A two-dimensional donor in a magnetic field and a parabolic dot: moment bounds

In effective atomic units H = ½(p + A)² + (9/32)r² − 1/r in the continuum plane, with A_φ = r and no spin. Enclose E, the lowest level that goes as e^(imφ) with m = −4.

Bounds are rounded outwards (lower ones down, upper ones up). Gaps and percentages come from the printed numbers.

The radial potential is 8/r² − 1/r − 4 + 0.78125r². Without the charge, the lowest radial function is g = r⁴ exp(−0.625r²), at 2.25. Write E = 2.25 − b. Then b > 0, and dropping the r² term gives b ≤ 2033/324.

The true radial function ψ is positive, so μⱼ = ∫rʲgψ dr are moments of a positive measure. Testing the equation against rʲg gives (b + 1.25j)μⱼ₊₁ = μⱼ + ½j(j + 8)μⱼ₋₁. From μ₀ = 1,
  μ₁ = 1/b
  μ₂ = (μ₁ + (9/2)μ₀)/(b + 1.25) = (4 + 18b)/[b(5 + 4b)]
  μ₃ = (μ₂ + 10μ₁)/(b + 2.5) = (108 + 116b)/[b(5 + 4b)(5 + 2b)]
  μ₄ = (μ₃ + (33/2)μ₂)/(b + 3.75) = (1752 + 6932b + 2376b²)/[b(5 + 4b)(5 + 2b)(15 + 4b)]
  μ₅ = (μ₄ + 24μ₃)/(b + 5) = (40632 + 59060b + 13512b²)/[b(5 + 4b)(5 + 2b)(15 + 4b)(5 + b)]
  μ₆ = (μ₅ + (65/2)μ₄)/(b + 6.25) = (1301328 + 4969800b + 2499608b² + 308880b³)/[b(5 + 4b)(5 + 2b)(15 + 4b)(5 + b)(25 + 4b)]

So every Hankel determinant of the moments is positive. Each is cleared of positive factors here, and solved within the interval left so far.
  μ₀μ₂ − μ₁²: −5 + 18b² > 0, so b ≥ 0.52704.
  μ₁μ₃ − μ₂²: 115 + 65b − 361b² − 162b³ > 0, so b ≤ 0.57933.
  3×3, from μ₀ to μ₄: 20250 − 18125b − 205300b² − 38100b³ + 439440b⁴ + 330224b⁵ + 62208b⁶ > 0, so b ≥ 0.54783.
  3×3, from μ₁ to μ₅: 10536750 + 30460875b + 5806700b² − 75123350b³ − 128755080b⁴ − 83464632b⁵ − 22975088b⁶ − 2239488b⁷ > 0, so b ≤ 0.54936.

To illustrate, take b a little off the final result. At b = 0.54, μ₁ to μ₄ are 1.85185, 3.54852, 7.25889 and 15.3402, and the matrix from μ₀ has pivots 1.00, 0.119 and −1.2. At b = 0.56, μ₁ to μ₅ are 1.78571, 3.47277, 6.97056, 14.9121 and 32.7708, and the matrix from μ₁ has pivots 1.79, 0.217 and −2.9. So both are excluded.

Exact root isolation continues this, with abs(b) taken at the last upper bound:
last moment | degree in b | b ≥ | b ≤ | gap/abs(b) | seconds
μ₂ | 2 | 0.5 | 6.3 | 11 | <0.001
μ₃ | 3 | 0.527 | 0.580 | 0.097 | 0.001
μ₄ | 6 | 0.547 | 0.580 | 0.060 | 0.002
μ₅ | 7 | 0.5478 | 0.5494 | 0.0029 | 0.004
μ₆ | 12 | 0.54856 | 0.54936 | 0.0015 | 0.006
μ₇ | 14 | 0.548567 | 0.548625 | 1.1e-4 | 0.007
μ₈ | 20 | 0.548597 | 0.548625 | 5.1e-5 | 0.01
μ₉ | 22 | 0.5485970 | 0.5485995 | 4.6e-6 | 0.02
μ₁₀ | 30 | 0.5485983 | 0.5485995 | 2.2e-6 | 0.03
μ₁₁ | 33 | 0.54859835 | 0.54859848 | 2.4e-7 | 0.04
So 1.70140152 ≤ E ≤ 1.70140165. First-order theory gives b ≈ √1.25·Γ(9/2)/Γ(5) ≈ 0.54186, which understates the binding by 1.2%.